Weighted clusters for the mixed-spin (1, 1/2) XXZ model on the triangle-decorated quartz net, J = (−1, −1), Δ = −1.5

Spins 1 (A sites) and 1/2 (B sites) sit on the infinite quartz net with an extra site joined to both ends of every bond. Its 3D cell has nine sites (A1 to A3, B1 to B6), and A2(0,−1,0) is A2 shifted by (0,−1,0) cells. Each cell's 18 bonds form two symmetry classes:
class 1, J₁ = −1: A1–A2, A1–A2(0,−1,0), A1–A3, A1–A3(−1,−1,0), A2–A3(0,0,1), A2–A3(−1,0,1) (original bonds, making a connected net)
class 2, J₂ = −1: A1–B1, A1–B2, A1–B3, A1–B4, A2–B2, A2–B4(0,1,0), A2–B5, A2–B6, A3–B1(1,1,0), A3–B3, A3–B5(0,0,−1), A3–B6(1,0,−1) (making a connected net)
H = Σ J (SˣᵢSˣⱼ + SʸᵢSʸⱼ + Δ SᶻᵢSᶻⱼ) counts each bond once, with Δ = −1.5 and ħ = 1. Bound the ground-state energy per site, e.

Bounds are rounded outwards (lower ones down, upper ones up), and the levels in the term-by-term sum down. Gaps and percentages come from the printed numbers.

Let t₁, t₂ be the means of ⟨SˣSˣ + SʸSʸ⟩ over each class and z₁, z₂ those of ⟨SᶻSᶻ⟩ over each class. Then e = −(2/3)t₁ − (4/3)t₂ + z₁ + 2z₂. One bond splits by its total Sᶻ, with levels −0.75 ± √2.5625, −1.5, 1, −1, 1.5 in class 1; −0.375 ± √0.640625, 0.75 in class 2. Term by term, e ≥ −(2/3) × 2.3508 − (4/3) × 1.1754 = −3.1344.

Any state bounds e from above. These repeat a unit along the given cell vectors, perhaps with commuting or disjoint gates on top, so that interval arithmetic can evaluate them on the infinite lattice.
optimized unit | repeated by | e ≤
nine unentangled spins | (1,0,0) (0,1,0) (0,0,1) | −1.3333
nine spins with 18 commuting gates exp(−iθSᶻSᶻ), one a bond, in local axes | (1,0,0) (0,1,0) (0,0,1) | −1.5507
one 9-site cluster | (1,0,0) (0,1,0) (0,0,1) | −1.4618
one 12-site and six 1-site clusters joined by three 3-site gates | (1,1,−1) (1,0,0) (0,1,1) | −1.5099

For Anderson's cluster bound, spread one cell's total couplings, −6 for t₁, −12 for t₂, 9 for z₁ and 18 for z₂, over the matching terms in a cluster, to make an operator W. Averaged over its symmetry copies, ⟨W⟩ = 9e in the ground state, so e ≥ λ/9 for its lowest eigenvalue λ. The weights can be tuned, and other terms added with weights that cancel over equivalent places, since neither changes that average. These are six of 50 clusters tried with tuned weights, each the best trade-off of bound and simplicity in its size range, except IV, picked as a weaker contrast:
I, a class-2 bond with three of its seven neighbours: A1, B1, A3(−1,−1,0), B4, B3
II, A1 with five of its eight neighbours: A1, B1, A3(−1,−1,0), B2, A2, B3
III, A1 with six of its eight neighbours: A1, B1, A3(−1,−1,0), B2, A2, B3, A3
IV, a class-1 hexagon with two of its 30 neighbours: A1, A2, A1(0,1,0), A3(−1,0,0), A2(0,0,−1), A3, B3, B1(0,1,0)
V, A1 with its eight neighbours: A1, B1, B2, B3, B4, A2, A3, A2(0,−1,0), A3(−1,−1,0)
VI, a class-2 bond with its seven neighbours and two further sites: A1, B1, A3(−1,−1,0), B4, A2(0,−1,0), B3, A3, B2, A2, B6(0,−1,−1), B3(−1,−1,0)

The table has certified lower bounds on e, with the number of free weights in brackets. The gap is from a row's best bound to the best trial state's energy, relative to that energy's magnitude, 1.5507.
cluster | sites | bonds by class | equal weights | tuned weights | added one- and two-site terms | added three-site terms | gap | seconds
I | 5 | 1+4 | −2.1411 | −2.0291 (6) | −2.0286 (7) | −2.0282 (9) | 31% | 0.2
II | 6 | 2+5 | −1.9299 | −1.8206 (10) | −1.8189 (15) | −1.8182 (33) | 17% | 0.5
III | 7 | 3+6 | −1.8500 | −1.7351 (14) | −1.7336 (25) | −1.7332 (71) | 12% | 1
IV | 8 | 6+4 | −1.9953 | −1.9449 (2) | −1.9201 (4) | −1.9199 (6) | 24% | 2
V | 9 | 4+8 | −1.7765 | −1.6433 (2) | −1.6433 (3) | −1.6428 (5) | 5.9% | 2
VI | 11 | 4+10 | −1.7996 | −1.6422 (24) | −1.6284 (76) | not run | 5.0% | 62
On VI, tuned weights close 63% of the gap from −1.7996 and added one- and two-site terms 5.5%. The 7 sites of III beat the 8 of IV by 0.1867.

Number the sites of V from 1 to 9. Each row's terms share its weight evenly.
for | terms | equal weight | mean in a ground state of that W | tuned weight
t₁ | 1–6, 1–7, 1–8, 1–9 | −6 | 1.012 | −6
t₂ | 1–2, 1–3, 1–4, 1–5 | −6 | 0.445 | −13.8
t₂ | 2–9, 3–6, 4–7, 5–8 | −6 | 0.669 | 1.8
z₁ | 1–6, 1–7, 1–8, 1–9 | 9 | −0.117 | 9
z₂ | 1–2, 1–3, 1–4, 1–5 | 9 | −0.023 | 11.1
z₂ | 2–9, 3–6, 4–7, 5–8 | 9 | −0.219 | 6.9
Equal weights let z₂ be −0.219 on 2–9 but −0.023 on the equivalent 1–2. Tuning gives these two terms the weights 1.7 and 2.8, and both means become −0.079 in a mixture of the tuned W's lowest states. For total Sᶻ = 0, 1, 2, 3, 4, W's lowest levels are −14.7822, −14.7893, −14.7881, −14.6844, −14.3022, and no other sector goes below the least of them. With these rounded weights, interval Cholesky factorization proves W ≥ −14.7894, so e ≥ −1.6433.

The best lower bound is the table's entry for VI with added one- and two-site terms, whose certificate isn't printed. So −1.6284 ≤ e ≤ −1.5507, which is 0.2174 to 0.2951 below the unentangled state's −1.3333.
uncertified mean | optimum of cluster VI | best trial state | difference × coefficient in e
t₁ | 0.9486 | 0.9437 | 0.0033
t₂ | 0.5366 | 0.5270 | 0.0128
z₁ | −0.1184 | −0.0825 | 0.0359
z₂ | −0.0810 | −0.0683 | 0.0254
The last column adds up to 0.0774, which differs from cluster VI's gap of 0.0777 owing to rounding.

Retuning cluster V, without added terms, at other values of Δ gives these bounds, beside its uncertified means:
Δ | e ≥ | t₁ | t₂ | z₁ | z₂
−3 | −2.2751 | 0.34 | 0.30 | −0.76 | −0.03
−2.5 | −2.0128 | 0.46 | 0.36 | −0.65 | −0.05
−2 | −1.7922 | 0.66 | 0.45 | −0.44 | −0.06
−1 | −1.5697 | 1.03 | 0.56 | −0.06 | −0.07
−0.5 | −1.5045 | 1.05 | 0.56 | −0.06 | −0.06
0.5 | −1.3865 | 1.07 | 0.55 | −0.07 | −0.05
Used as a trial state at another Δ, the original ground state has energy e + (−(2/3)z₁ − (4/3)z₂)(Δ + 1.5), which can't be below that row's bound. Since e ≤ −1.5507, Δ = 0.5 gives (2/3)z₁ + (4/3)z₂ ≤ (−1.3865 + 1.5507)/(−2) ≤ −0.082 and Δ = −2.5 gives (2/3)z₁ + (4/3)z₂ ≥ (−2.0128 + 1.5507)/1 ≥ −0.463.